From D towards DQG, one inequality at a time: SbH₄⁺ with Sb–H at 2 Å, (8e, 8o)

The model geometry is Td, with these bond lengths in Å: each Sb–H 1.67. From there Sb–H1, Sb–H2, Sb–H3 and Sb–H4 are set to 2 Å, the pieces moving rigidly. H is the Coulomb Hamiltonian of 8 electrons in the 8 natural orbitals of a ¹A₁ CASSCF/def2-SVP (core potential on Sb) solution, with 9 inner orbitals (4 a₁, 1 a₂, 2 b₁, 2 b₂) kept full. This finite model is defined by its integrals in double precision, and its lower bounds say nothing about the continuum.

Orbitals (C2v labels; main atomic weights):
1 (a₁): mainly s; Sb 5s 74%, H 1s 25%
2 (a₁): σ(Sb–H); H 1s 52%, Sb 5p 46%
3 (b₁): σ(Sb–H1, Sb–H2); H1/H2 1s 52%, Sb 5p 46%
4 (b₂): σ(Sb–H3, Sb–H4); H3/H4 1s 52%, Sb 5p 46%
5 (a₁): σ*(Sb–H); H 1s 74%, Sb 5s 25%
6 (a₁): σ*(Sb–H); Sb 5p 50%, H 1s 47%
7 (b₁): σ*(Sb–H1, Sb–H2); Sb 5p 50%, H1/H2 1s 47%
8 (b₂): σ*(Sb–H3, Sb–H4); Sb 5p 50%, H3/H4 1s 47%

The determinant Φ with occupations |22220000⟩ lies at −241.1590 hartree. E is H's lowest singlet eigenvalue, in millihartree (mEh) from there, and −E will be called the correlation energy. Starting from the D lower bound, how much does each short violated inequality of type Q or G buy?

Energy bounds are rounded outwards (lower ones down, upper ones up). The gaps and percentages that follow come from the printed numbers.

⟨H⟩ is linear in the one- and two-electron density matrices (the moments), so its minimum under conditions that every state obeys is a lower bound, here certified in interval arithmetic. The minimizing moments are called the optimum. With annihilators a, occupations n = a†a and their total N, ⟨B†B⟩ ≥ 0 for any linear combination B of monomials aa (D), a†a† (Q) or a†a (G). The moments are spin-invariant, and obey the sum rules ⟨X(N − 8)⟩ = ⟨XS_z⟩ = 0 for X = 1 or a†a.

Full CI (492 ¹A₁ functions) gives a state Ψ with the leading weights |22220000⟩ 0.876, |21121010⟩ 0.012, |21211001⟩ 0.012, |22202000⟩ 0.0077, |22022000⟩ 0.0077, |20222000⟩ 0.0077 and occupations 1.974, 1.922, 1.922, 1.922, 0.109, 0.051, 0.051, 0.051. Ψ proves E ≤ −101.37 and is numerically exact, so a lower bound's gap to that is its own slack. D gives E ≥ −2026.3, a gap of 1899% of the correlation energy, and DQG gives E ≥ −118.81 (17%, in 0.1 s). Each step below finds a few monomials that expose a violation in the last optimum, imposes the condition on all their combinations (a small block of its matrix), and minimizes again. Progress is given as a share of the way from D to DQG. Moments are uncertified, and those of the D optimum include the occupations 3.612, 1.295, 1.295, 1.295, 0.108, 0.132, 0.132, 0.132.

Step 1. The optimum violates G on orbitals 1 [mainly s] and 2 [σ(Sb–H)]. For B = a†₁↑a₂↑, B†B = (1−n₁↑)n₂↑ = n₂↑ − n₁↑n₂↑ has the mean 0.012 in Ψ, but −1.145 in that optimum. Then E ≥ −1992.8, up by 33.5, and 1.8% of the way.

Step 2. The optimum violates G on orbital 1 [mainly s]. For B = a†₁↑a₁↓, B†B = (1−n₁↑)n₁↓ = n₁↓ − n₁↑n₁↓ has the mean 0.010 in Ψ, but −2.280 in that optimum. Then E ≥ −1908.6, up by 84.2, and 6.2% of the way.

Step 3. The optimum violates G on orbitals 1 [mainly s] and 4 [σ(Sb–H3, Sb–H4)]. For B = a†₁↑a₄↑, B†B = (1−n₁↑)n₄↑ = n₄↑ − n₁↑n₄↑ has the mean 0.012 in Ψ, but −1.448 in that optimum. Then E ≥ −1895.4, up by 13.2, and 6.9% of the way.

Step 4. The optimum violates G on orbitals 1 [mainly s] and 3 [σ(Sb–H1, Sb–H2)]. For B = a†₁↑a₃↑, B†B = (1−n₁↑)n₃↑ = n₃↑ − n₁↑n₃↑ has the mean 0.012 in Ψ, but −2.836 in that optimum. Then E ≥ −1448.3, up by 447.1, and 30% of the way.

Step 5. The optimum violates G on orbitals 1 [mainly s] and 5 [σ*(Sb–H)]. For B = a†₁↑a₅↑, B†B = (1−n₁↑)n₅↑ = n₅↑ − n₁↑n₅↑ has the mean 0.007 in Ψ, but −0.681 in that optimum. Then E ≥ −1445.3, up by 3.0, and 30% of the way.

Step 6. The optimum violates Q on orbital 1 [mainly s]. For B = a†₁↑a†₁↓, B†B = (1−n₁↑)(1−n₁↓) = 1 − n₁↑ − n₁↓ + n₁↑n₁↓ has the mean 0.003 in Ψ, but −0.842 in that optimum. Then E ≥ −1432.0, up by 13.3, and 31% of the way.

Step 7. The optimum violates G on orbitals 1 [mainly s] and 2 [σ(Sb–H)]. Take B₁ = a†₂↓a₁↓ and B₂ = a†₁↑a₂↑.
rounded mean of | Ψ | after step 6
B₁†B₁ = n₁↓(1−n₂↓) = n₁↓ − n₁↓n₂↓ | 0.039 | 0.057
B₂†B₂ = (1−n₁↑)n₂↑ = n₂↑ − n₁↑n₂↑ | 0.012 | 0.000
B₁†B₂ = a†₁↓a₂↓a†₁↑a₂↑ = a†₁↑a†₁↓a₂↓a₂↑ | 0.005 | −0.525
In the last column B₂ has a mean square of about zero, which by Cauchy–Schwarz leaves no room for such a cross term. For B = B₁ + B₂, ⟨B†B⟩ = 0.057 + 0.000 − 2×0.525 = −0.993, against 0.061 in Ψ. Then E ≥ −1432.0, with no visible gain.

Step 8. The optimum violates Q on orbitals 1 [mainly s] and 4 [σ(Sb–H3, Sb–H4)]. Take B₁ = a†₁↑a†₁↓ and B₂ = a†₄↑a†₄↓.
rounded mean of | Ψ | after step 7
B₁†B₁ = (1−n₁↑)(1−n₁↓) = 1 − n₁↑ − n₁↓ + n₁↑n₁↓ | 0.003 | 0.000
B₂†B₂ = (1−n₄↑)(1−n₄↓) = 1 − n₄↑ − n₄↓ + n₄↑n₄↓ | 0.025 | −0.046
B₁†B₂ = a₁↓a₁↑a†₄↑a†₄↓ = a†₄↑a†₄↓a₁↓a₁↑ | 0.005 | −0.659
The last column's −0.046 for B₂ is already impossible, and the cross term makes it worse. For B = B₁ + B₂, ⟨B†B⟩ = 0.000 − 0.046 − 2×0.659 = −1.364, against 0.038 in Ψ. Then E ≥ −1429.9, up by 2.1, and 31% of the way.

Step 9. The optimum violates G on orbitals 1 [mainly s] and 3 [σ(Sb–H1, Sb–H2)]. Take B₁ = a†₁↑a₃↑ and B₂ = a†₃↓a₁↓.
rounded mean of | Ψ | after step 8
B₁†B₁ = (1−n₁↑)n₃↑ = n₃↑ − n₁↑n₃↑ | 0.012 | 0.000
B₂†B₂ = n₁↓(1−n₃↓) = n₁↓ − n₁↓n₃↓ | 0.039 | −0.404
B₁†B₂ = a†₃↑a₁↑a†₃↓a₁↓ = a†₃↑a†₃↓a₁↓a₁↑ | 0.005 | −1.197
The last column's −0.404 for B₂ is already impossible, and the cross term makes it worse. For B = B₁ + B₂, ⟨B†B⟩ = 0.000 − 0.404 − 2×1.197 = −2.798, against 0.061 in Ψ. Then E ≥ −1380.7, up by 49.2, and 34% of the way.

Step 10. The optimum violates G on orbitals 1 [mainly s], 2 [σ(Sb–H)] and 4 [σ(Sb–H3, Sb–H4)]. Take B₁ = a†₄↓a₁↓ and B₂ = a†₂↑a₄↑.
rounded mean of | Ψ | after step 9
B₁†B₁ = n₁↓(1−n₄↓) = n₁↓ − n₁↓n₄↓ | 0.039 | −0.404
B₂†B₂ = (1−n₂↑)n₄↑ = n₄↑ − n₂↑n₄↑ | 0.038 | −0.415
B₁†B₂ = a†₁↓a₄↓a†₂↑a₄↑ = −a†₁↓a†₂↑a₄↓a₄↑ | −0.005 | 1.702
The last column's −0.415 for B₂ is already impossible, and the cross term makes it worse. For B = B₁ − B₂, ⟨B†B⟩ = −0.404 − 0.415 − 2×1.702 = −4.223, against 0.087 in Ψ. Then E ≥ −1362.0, up by 18.7, and 35% of the way.

Some later steps, taken in the same way:
step | type | the block's lowest eigenvalue | E ≥ | of the way | gap over −E
15 | G | −0.38 | −1200.0 | 43% | 1084%
20 | G | −0.43 | −1112.4 | 48% | 997%
30 | G | −0.24 | −966.3 | 56% | 853%
40 | Q | −0.16 | −897.9 | 59% | 786%

At step 10, withdrawing the block of step 1, 2, 3, 4, 5, 6, 7, 8, 9 or 10 would cost under 0.1, 2.8, 54.6, under 0.1, 3.7, under 0.1, 65.8, 58.3, 67.9 or 18.7 mEh. After step 40, the whole matrices still have an eigenvalue of −0.58 in Q and −1.7 in G.